Anticommutation bounds for the XY model on an edge-capped tetrahedron

With Pauli matrices X, Y, Z on 5 sites, H is the sum of
3XᵢXⱼ − YᵢYⱼ on i–j = 1–2, 1–3, 1–4, 1–5, 2–3, 2–4, 2–5, 3–4
Bound its lowest eigenvalue E₀.

Bounds, including those on the stars' eigenvalues, are rounded outwards (lower ones down, upper ones up). Percentages come from the printed bounds.

The 16 terms alone give E₀ ≥ −8×3 − 8×1 = −32. If strings P anticommute in pairs, (Σ cP)² = Σ c². Split H into such groups, and add up their minima:
  3X₁X₂ − Y₁Y₄ ≥ −√10
  −Y₁Y₂ + 3X₁X₃ ≥ −√10
  −Y₁Y₃ + 3X₁X₅ ≥ −√10
  3X₁X₄ − Y₁Y₅ ≥ −√10
  3X₂X₃ − Y₂Y₅ ≥ −√10
  −Y₂Y₃ + 3X₂X₅ ≥ −√10
  3X₂X₄ − Y₃Y₄ ≥ −√10
  −Y₂Y₄ + 3X₃X₄ ≥ −√10
So E₀ ≥ −8×√10 ≥ −25.299.

Or split H into stars, each with half of each of one site's bonds. Their lowest eigenvalues are at least −6.114 for {1,2}, −4.646 for {3,4} and −3.163 for {5}, so E₀ ≥ −24.683.

From above, take a stabilizer state with X₁X₃ = X₁X₄ = X₁X₅ = X₂X₃ = −1. Then X₂X₄ = X₁X₃·X₁X₄·X₂X₃ = −1, X₂X₅ = X₁X₃·X₁X₅·X₂X₃ = −1, X₁X₂ = X₁X₃·X₂X₃ = +1 (frustrated) and X₃X₄ = X₁X₃·X₁X₄ = +1 (frustrated). The other 8 terms average 0, as each anticommutes with one of these (Y₁Y₂ with X₁X₃, Y₁Y₃ with X₁X₄, Y₁Y₄ with X₁X₃, Y₁Y₅ with X₁X₃, Y₂Y₃ with X₁X₃, Y₂Y₄ with X₁X₄, Y₂Y₅ with X₁X₅, Y₃Y₄ with X₁X₃). So E₀ ≤ −6×3 + 2×3 = −12.

Diagonalization certifies −13.46498 ≤ E₀ ≤ −13.46497. Relative to that upper bound, the groups are 88% off, the stars 83% and the stabilizer state 11%. A moment bound minimizes ⟨H⟩ requiring only ⟨O†O⟩ ≥ 0, for O in the span of 1 and:
  the 15 single Paulis (15 moments after symmetry): E₀ ≥ −20.001, 49% off
  the 16 terms, knowing only which anticommute (Lovász): E₀ ≥ −25.299, 88% off
  the terms, with their true products (27 moments): E₀ ≥ −14.127, 4.9% off
  + all strings on a site or bond (57 moments): E₀ ≥ −13.616, 1.1% off
  + products of touching terms (57 moments): E₀ ≥ −13.46498, <0.001% off
  + products of any two terms (57 moments): E₀ ≥ −13.46498, <0.001% off

Uncertified means of each type of term:
term | Lovász | last relaxation | a ground state
XX | −0.949 | −0.411 | −0.411
YY | 0.316 | 0.450 | 0.450